Temple's inequality by Wick ordering in two dimensions

(a) A particle in two dimensions has H = −∇² + V with V = x²y²/4 + y⁴/5 + x² + 4y² (ħ²/2m = 1). E₀ is its lowest energy. Enclose E₀ from the mean and variance of H in a Gaussian.
(b) As in (a), with V = x²y²/4 + y⁴/4 + x² + 4y².
(c) As in (a), with V = x²y²/4 + 2y⁴ + x² + 4y².

Bounds are rounded outwards (lower ones down, upper ones up), and energy variances are rounded up. Gaps and percentages come from the rounded numbers as printed.

(a) The ground state is unchanged by every reversal of coordinates that keeps V; let E₁ be the next such level. With V₀ = x² + 4y²,
  V − V₀ = y⁴/5 + x²y²/4
V₀'s first such excited state is the one that grows as x² times its Gaussian, at 1 + 2 + 2 + 2 = 7, so E₁ ≥ 7 = ρ. If E₁ ≥ ρ, then (H − E₀)(H − ρ) ≥ 0, so a state of mean energy η < ρ and variance σ² gives Temple's bounds η − σ²/(ρ − η) ≤ E₀ ≤ η.

If a Gaussian φ² gives x the variance α, the Wick powers :x²: = x² − α, :x³: = x³ − 3αx and :x⁴: = x⁴ − 6αx² + 3α² are orthogonal, with ⟨(:xⁿ:)²⟩ = n!αⁿ. Mixed powers are their products. In them, the constant term of Hφ/φ is η and the rest gives σ².

Take φ = e^(−x²/2 − y²), with variances (1/2, 1/4). Then
  Hφ/φ = x²y²/4 + y⁴/5 + 3
    = (1/4):x²y²: + (1/5):y⁴: + (1/16):x²: + (17/40):y²: + 491/160
  σ² = (1/4)²(1/16) + (1/5)²(3/32) + (1/16)²(1/2) + (17/40)²(1/8) ≤ 0.0322
with 70% of that from :y²:. So η = 491/160 and E₀ ≥ 491/160 − 0.0322/(7 − 491/160) > 3.06055.

Take φ = e^(−31x²/60 − 21y²/20), with variances (15/31, 5/21). Then
  Hφ/φ = x²y²/4 + y⁴/5 − 61x²/900 − 41y²/100 + 47/15
    = (1/4):x²y²: + (1/5):y⁴: − (13/1575):x²: − (18/5425):y²: + 93137/30380
  σ² = (1/4)²(2500/47089) + (1/5)²(5000/64827) + (13/1575)²(450/961) + (18/5425)²(50/441) ≤ 0.00644
with 52% of that from :x²y²:. So η = 93137/30380 and E₀ ≥ 93137/30380 − 0.00644/(7 − 93137/30380) > 3.06409.

So 3.06409 ≤ E₀ ≤ 3.06574, a gap of 0.054% of the zero-point energy. Numerically (uncertified) E₀ ≈ 3.065298. On the same scale the lower bounds 3.06055 and 3.06409 miss it by 0.15% and 0.039%, and the upper bounds 3.06875 and 3.06574 by 0.11% and 0.014%.

(b) With V₀ = x² + 4y²,
  V − V₀ = y⁴/4 + x²y²/4
V₀'s first such excited state is the one that grows as x² times its Gaussian, at 1 + 2 + 2 + 2 = 7, so E₁ ≥ 7 = ρ.

Take φ = e^(−x²/2 − y²), with variances (1/2, 1/4). Then
  Hφ/φ = x²y²/4 + y⁴/4 + 3
    = (1/4):x²y²: + (1/4):y⁴: + (1/16):x²: + (1/2):y²: + 197/64
  σ² = (1/4)²(1/16) + (1/4)²(3/32) + (1/16)²(1/2) + (1/2)²(1/8) ≤ 0.043
with 73% of that from :y²:. So η = 197/64 and E₀ ≥ 197/64 − 0.043/(7 − 197/64) > 3.06716.

Take φ = e^(−21x²/40 − 21y²/20), with variances (10/21, 5/21). Then
  Hφ/φ = x²y²/4 + y⁴/4 − 41x²/400 − 41y²/100 + 63/20
    = (1/4):x²y²: + (1/4):y⁴: − (361/8400):x²: + (139/2100):y²: + 54233/17640
  σ² = (1/4)²(10000/194481) + (1/4)²(5000/64827) + (361/8400)²(200/441) + (139/2100)²(50/441) ≤ 0.00937
with 51% of that from :y⁴:. So η = 54233/17640 and E₀ ≥ 54233/17640 − 0.00937/(7 − 54233/17640) > 3.07204.

So 3.07204 ≤ E₀ ≤ 3.07444, a gap of 0.078% of the zero-point energy. Numerically (uncertified) E₀ ≈ 3.073661. On the same scale the lower bounds 3.06716 and 3.07204 miss it by 0.21% and 0.053%, and the upper bounds 3.07813 and 3.07444 by 0.15% and 0.025%.

(c) With V₀ = x² + 4y²,
  V − V₀ = 2y⁴ + x²y²/4
V₀'s first such excited state is the one that grows as x² times its Gaussian, at 1 + 2 + 2 + 2 = 7, so E₁ ≥ 7 = ρ.

Take φ = e^(−x²/2 − 3y²/2), with variances (1/2, 1/6). Then
  Hφ/φ = x²y²/4 + 2y⁴ − 5y² + 4
    = (1/4):x²y²: + 2:y⁴: + (1/24):x²: − (23/8):y²: + 161/48
  σ² = (1/4)²(1/36) + 2²(1/54) + (1/24)²(1/2) + (23/8)²(1/18) ≤ 0.536
with 86% of that from :y²:. So η = 161/48 and E₀ ≥ 161/48 − 0.536/(7 − 161/48) > 3.207.

Take φ = e^(−x²/2 − 5y²/4), with variances (1/2, 1/5). Then
  Hφ/φ = x²y²/4 + 2y⁴ − 9y²/4 + 7/2
    = (1/4):x²y²: + 2:y⁴: + (1/20):x²: + (11/40):y²: + 663/200
  σ² = (1/4)²(1/25) + 2²(24/625) + (1/20)²(1/2) + (11/40)²(2/25) ≤ 0.164
with 94% of that from :y⁴:. So η = 663/200 and E₀ ≥ 663/200 − 0.164/(7 − 663/200) > 3.270.

So 3.270 ≤ E₀ ≤ 3.315, a gap of 1.4% of the zero-point energy. Numerically (uncertified) E₀ ≈ 3.3082. On the same scale the lower bounds 3.207 and 3.270 miss it by 3.1% and 1.2%, and the upper bounds 3.355 and 3.315 by 1.4% and 0.21%.